Li₂⁵⁺ along a magnetic field of 4.7e9 T

Nuclei of charges 3 and 3 are fixed on the z axis at −0.05 and 0.05, at distances r₁ and r₂ from the electron. In atomic units the nonrelativistic electron has H = ½(p + A)² − 10000 − 3/r₁ − 3/r₂, with A = 10000(−y, x, 0), so B = 20000, and the lowest Landau level is at 0. In the 3D continuum, enclose E, the lowest level with L_z = −3.

Bounds, including those on constants and percentages, are rounded outwards (lower ones down, upper ones up), as are the least and greatest depths. Gaps and percentages come from the printed numbers.

A share 0.0075 of p²/2 holds the united charge's level n = 4 at −1.125/0.0075, and lowers the Landau level by 40000(1 − √0.9925) ≈ 150.3, so E ≥ −301.

The Landau level n costs 20000n. Let Vₙ(z) be the attraction's element between levels 0 and n. A unit charge at the origin has V₀ = 100·[(15 − 18ζ² + 12ζ⁴ − 8ζ⁶)g + 30ζ − 16ζ³ + 8ζ⁵]/48, with ζ = 100·|z| and g = √π exp(ζ²) erfc ζ. That peaks at (5/16)√(10000π) ≤ 55.4, where (Vₙ/V₀)² = 1/16, 9/640 and 5/1024 for n = 1, 2, 3, and falls as 1/|z| − 0.0002/|z|³. On n ≥ 1, a computed matrix norm gives 1/r ≤ 0.43n√B, so the attraction uses at most 6·0.43/√20000 ≤ 0.019 of those levels' cost. Completing the square on them puts E between the lowest levels of the 1D wells V₀ (of all the nuclei) and
  W = V₀ + Y/0.981,  Y = Σ Vₙχₙ over all n ≥ 1.
Freezing z gives χₙ = Vₙ/(20000n), and Schur's test allows the smoothed χₙ = (20000n + ½p_z²)⁻¹Vₙ. The table's Y is summed from unrounded Vₙ.
z | axial attraction | V₀ | V₁ | V₂ | frozen Y | smoothed Y
0 | 120 | 112 | 3.69 | 0.27 | 6.8e-4 | 7.5e-4
0.05 | ∞ | 196 | 41.8 | 20 | 0.10 | 0.086
0.055 | 629 | 187 | 36.5 | 16 | 0.075 | 0.068
0.06 | 327 | 169 | 26.8 | 9.6 | 0.039 | 0.038
0.07 | 175 | 133 | 12.5 | 2.9 | 0.0081 | 0.0091
0.09 | 96.4 | 88.5 | 3.28 | 0.33 | 5.4e-4 | 6.1e-4
0.15 | 45.0 | 44.3 | 0.316 | 0.0064 | 5.0e-6 | 5.1e-6
0.45 | 13.5 | 13.5 | 0.00706 | 9.1e-6 | 2.5e-9 | 2.5e-9

The nodes of u″ = −q²u, q² = 2(depth + ε), count the levels below ε. Take ε = −113 with the frozen W's greatest depth in each step, and ε = −88 with V₀'s least. Start from u′(0) = 0, by symmetry, and carry q and u′/u unrounded.
z | greatest | q | final u′/u | least | q | final u′/u
0 to 0.019 | 124 | 4.69 | −0.419 | 111 | 6.78 | −0.879
0.019 to 0.029 | 143 | 7.75 | −1.02 | 123 | 8.37 | −1.59
0.029 to 0.037 | 166 | 10.3 | −1.89 | 142 | 10.4 | −2.49
0.037 to 0.046 | 192 | 12.6 | −3.38 | 164 | 12.3 | −3.96
0.046 to 0.057 | 196 | 12.9 | −5.42 | 180 | 13.6 | −6.27
0.057 to 0.066 | 181 | 11.7 | −6.99 | 146 | 10.8 | −7.76
0.066 to 0.075 | 147 | 8.25 | −8.11 | 118 | 7.75 | −8.92
0.075 to 0.09 | 119 | 3.46 | −9.44 | 88.5 | 1.00 | −10.3
0.09 to 0.11 | 88.8 | 6.96i | −10.4 | 66 | 6.63i | −11.9
0.11 to 0.14 | 66.3 | 9.66i | −11.1 | 48.2 | 8.92i | −14.6
Beyond 0.14 the depths 48.4 and 0 add a node if u′/u < −11.4 and −13.3. With 0 and 1 nodes in z > 0, −113 ≤ E ≤ −88.

With fine steps, and χ₁ to χ_N smoothed and used in the trial f(z)(|0⟩ + Σχₙ|n⟩):
N | lower | upper | gap/binding | seconds
0 | −101.527 | −101.503 | 0.024% | 0.5
1 | −101.5260 | −101.5186 | 0.0073% | 0.5
3 | −101.5259 | −101.5200 | 0.0058% | 0.6
10 | −101.5258 | −101.5201 | 0.0056% | 0.6
Relative gaps use the electron's binding energy at the best upper bound, 101.5201, or about 2760 eV. The adiabatic approximation, which keeps V₀ alone, has its level between −101.5089 and −101.5037. So the fine steps account for a gap of at most 0.0052%, and that approximation misses between 0.011% and 0.022% of the binding. The binding energy is overstated 3.0 times by the shared kinetic energy.

The adiabatic state has ⟨V₀⟩ ≈ 123 and √⟨z²⟩ ≈ 0.0783 (uncertified), and rms distance from the axis √(8/20000) ≈ 0.0200.

At spacing R the nuclei repel with 9/R:
R | E from | to | total from | to
0.025 | −124.486 | −124.478 | 235.514 | 235.522
0.05 | −117.390 | −117.383 | 62.610 | 62.617
0.075 | −109.256 | −109.249 | 10.744 | 10.751
0.1 | −101.526 | −101.520 | −11.526 | −11.520
0.15 | −88.734 | −88.728 | −28.734 | −28.728
0.2 | −79.332 | −79.326 | −34.332 | −34.326
0.4 | −61.131 | −61.127 | −38.631 | −38.627
These points don't bracket a minimum. A lone Li²⁺ with L_z = −3 has its lowest level between −50.018 and −50.014, below every total here.